The fourth gap of the optical superlattice 5 cos 2x − 6 cos 4x − 4 cos 6x

An atom on the infinite line has H = −d²/dx² + V with V = 5 cos 2x − 6 cos 4x − 4 cos 6x, of period π, in recoil units. Bound the gap between bands 4 and 5.

Bounds are rounded outwards (lower ones down, upper ones up). Percentages, and bounds on the gap for this V, come from the printed numbers.

V is even, so by Floquet theory gap n lies between the levels aₙ and bₙ that grow out of cos nx and sin nx. Here they are a₄ and b₄, of period π. Subdividing the period proves V ≥ v = −7.36, against −15 from the amplitudes alone.

a₄ is the third level among 1, cos 2x, cos 4x, …, where
V × 1 = 5 cos 2x − 6 cos 4x − 4 cos 6x
V cos 2x = 2.5 − 3 cos 2x + 0.5 cos 4x − 3 cos 6x − 2 cos 8x
V cos 4x = −3 + 0.5 cos 2x + 2.5 cos 6x − 3 cos 8x − 2 cos 10x
V cos 6x = −2 − 3 cos 2x + 2.5 cos 4x + 2.5 cos 8x − 3 cos 10x − 2 cos 12x
V cos 8x = −2 cos 2x − 3 cos 4x + 2.5 cos 6x + 2.5 cos 10x − 3 cos 12x − 2 cos 14x
Twice the mean of f(H − E)g, for f and g up to cos 8x, is the matrix

  [−2E, 5, −6, −4, 0]
  [5, 1 − E, 0.5, −3, −2]
  [−6, 0.5, 16 − E, 2.5, −3]
  [−4, −3, 2.5, 36 − E, 2.5]
  [0, −2, −3, 2.5, 64 − E]

At E = 16.339 its pivots in Gaussian elimination (exact in sign) are −32.7, −14.6, 0.775, 6.66 and −0.129. As three are negative, min–max gives a₄ < 16.339. On the omitted waves H − E ≥ q² + v − E, where q ≥ 10 is the wave number. So the Schur complement is at least the matrix minus Σ uuᵀ/(q² + v − E), with u each wave's column of couplings. For the lower bound take E = 16.317:

omitted | u | denominator
cos 10x | (0, 0, −2, −3, 2.5) | 100 − 7.36 − 16.317 = 76.323
cos 12x | (0, 0, 0, −2, −3) | 144 − 7.36 − 16.317 = 120.323
cos 14x | (0, 0, 0, 0, −2) | 196 − 7.36 − 16.317 = 172.323

The entries that change are
(3, 3): −0.317 − 4/76.323 ≈ −0.369409
(3, 4): 2.5 − 6/76.323 ≈ 2.421387
(3, 5): −3 + 5/76.323 ≈ −2.934489
(4, 4): 19.683 − 9/76.323 − 4/120.323 ≈ 19.531836
(4, 5): 2.5 + 7.5/76.323 − 6/120.323 ≈ 2.548401
(5, 5): 47.683 − 6.25/76.323 − 9/120.323 − 4/172.323 ≈ 47.503100

The pivots become −32.6, −14.6, 0.746, 6.66 and 0.0389. As only two are negative, a₄ ≥ 16.317.

b₄ is the second level among sin 2x, sin 4x, sin 6x, …, where
V sin 2x = 3 sin 2x + 4.5 sin 4x − 3 sin 6x − 2 sin 8x
V sin 4x = 4.5 sin 2x + 2.5 sin 6x − 3 sin 8x − 2 sin 10x
V sin 6x = −3 sin 2x + 2.5 sin 4x + 2.5 sin 8x − 3 sin 10x − 2 sin 12x
V sin 8x = −2 sin 2x − 3 sin 4x + 2.5 sin 6x + 2.5 sin 10x − 3 sin 12x − 2 sin 14x
V sin 10x = −2 sin 4x − 3 sin 6x + 2.5 sin 8x + 2.5 sin 12x − 3 sin 14x − 2 sin 16x
Up to sin 10x the matrix is

  [7 − E, 4.5, −3, −2, 0]
  [4.5, 16 − E, 2.5, −3, −2]
  [−3, 2.5, 36 − E, 2.5, −3]
  [−2, −3, 2.5, 64 − E, 2.5]
  [0, −2, −3, 2.5, 100 − E]

At E = 17.475 its pivots are −10.5, 0.458, 16.2, 3.51 and −1.48. As two are negative, b₄ < 17.475. For the lower bound take E = 17.474:

omitted | u | denominator
sin 12x | (0, 0, −2, −3, 2.5) | 144 − 7.36 − 17.474 = 119.166
sin 14x | (0, 0, 0, −2, −3) | 196 − 7.36 − 17.474 = 171.166
sin 16x | (0, 0, 0, 0, −2) | 256 − 7.36 − 17.474 = 231.166

The entries that change are
(3, 3): 18.526 − 4/119.166 ≈ 18.49243
(3, 4): 2.5 − 6/119.166 ≈ 2.44965
(3, 5): −3 + 5/119.166 ≈ −2.95804
(4, 4): 46.526 − 9/119.166 − 4/171.166 ≈ 46.42711
(4, 5): 2.5 + 7.5/119.166 − 6/171.166 ≈ 2.52788
(5, 5): 82.526 − 6.25/119.166 − 9/171.166 − 4/231.166 ≈ 82.40367

The pivots become −10.5, 0.459, 16.2, 3.61 and 0.909. As only one is negative, b₄ ≥ 17.474.

So 1.135 ≤ b₄ − a₄ ≤ 1.158. With other numbers of waves in each sector:

waves | a₄ | b₄ | uncertainty/gap | time
3 | [16.0, 17.1] | [17.40, 17.80] | 130% | 2 ms
4 | [16.26, 16.57] | [17.471, 17.500] | 29% | 2 ms
5 | [16.317, 16.339] | [17.47427, 17.47457] | 1.9% | 2 ms
6 | [16.31886, 16.31926] | [17.47428, 17.47454] | 0.057% | 2 ms
7 | [16.31887, 16.31908] | [17.4742915, 17.4742964] | 0.019% | 2 ms
8 | [16.3188809, 16.3188835] | [17.47429165, 17.47429174] | 0.00023% | 3 ms

The gap therefore lies in [1.15540815, 1.15541084]. Against b₄ ≈ 17.4742917, the upper bound from five waves, 17.4745659, is 0.0002742 too high and the lower one, 17.4742762, is 0.0000155 too low. Using the smallest denominator throughout would leave it 0.0001320 too low. Aronszajn's projection of V − v on the same waves leaves it 0.0000123 too low.

Perturbatively, a₄ − b₄ is about twice the amplitude for scattering from wave number −4 to 4. Keeping only forward steps:
−4 → −2 → 0 → 2 → 4: 2.5×2.5×2.5×2.5/(12×16×12) ≈ 0.0170
−4 → −2 → 0 → 4: 2.5×2.5×(−3)/(12×16) ≈ −0.0977
−4 → −2 → 2 → 4: 2.5×(−3)×2.5/(12×12) ≈ −0.130
−4 → −2 → 4: 2.5×(−2)/12 ≈ −0.417
−4 → 0 → 2 → 4: (−3)×2.5×2.5/(16×12) ≈ −0.0977
−4 → 0 → 4: (−3)×(−3)/16 ≈ 0.563
−4 → 2 → 4: (−2)×2.5/12 ≈ −0.417
Twice their sum is about −1.16, which is 1.00 times the true value.

Changing one amplitude:

amplitude of cos 6x | a₄ − b₄
4 | [2.04, 2.05]
0 | [0.460, 0.461]
−2 | [−0.365, −0.364]
−4 | [−1.16, −1.15]
−8 | [−2.54, −2.53]
−12 | [−3.57, −3.56]

The change of sign proves that gap 4 closes for some amplitude between −2 and 0.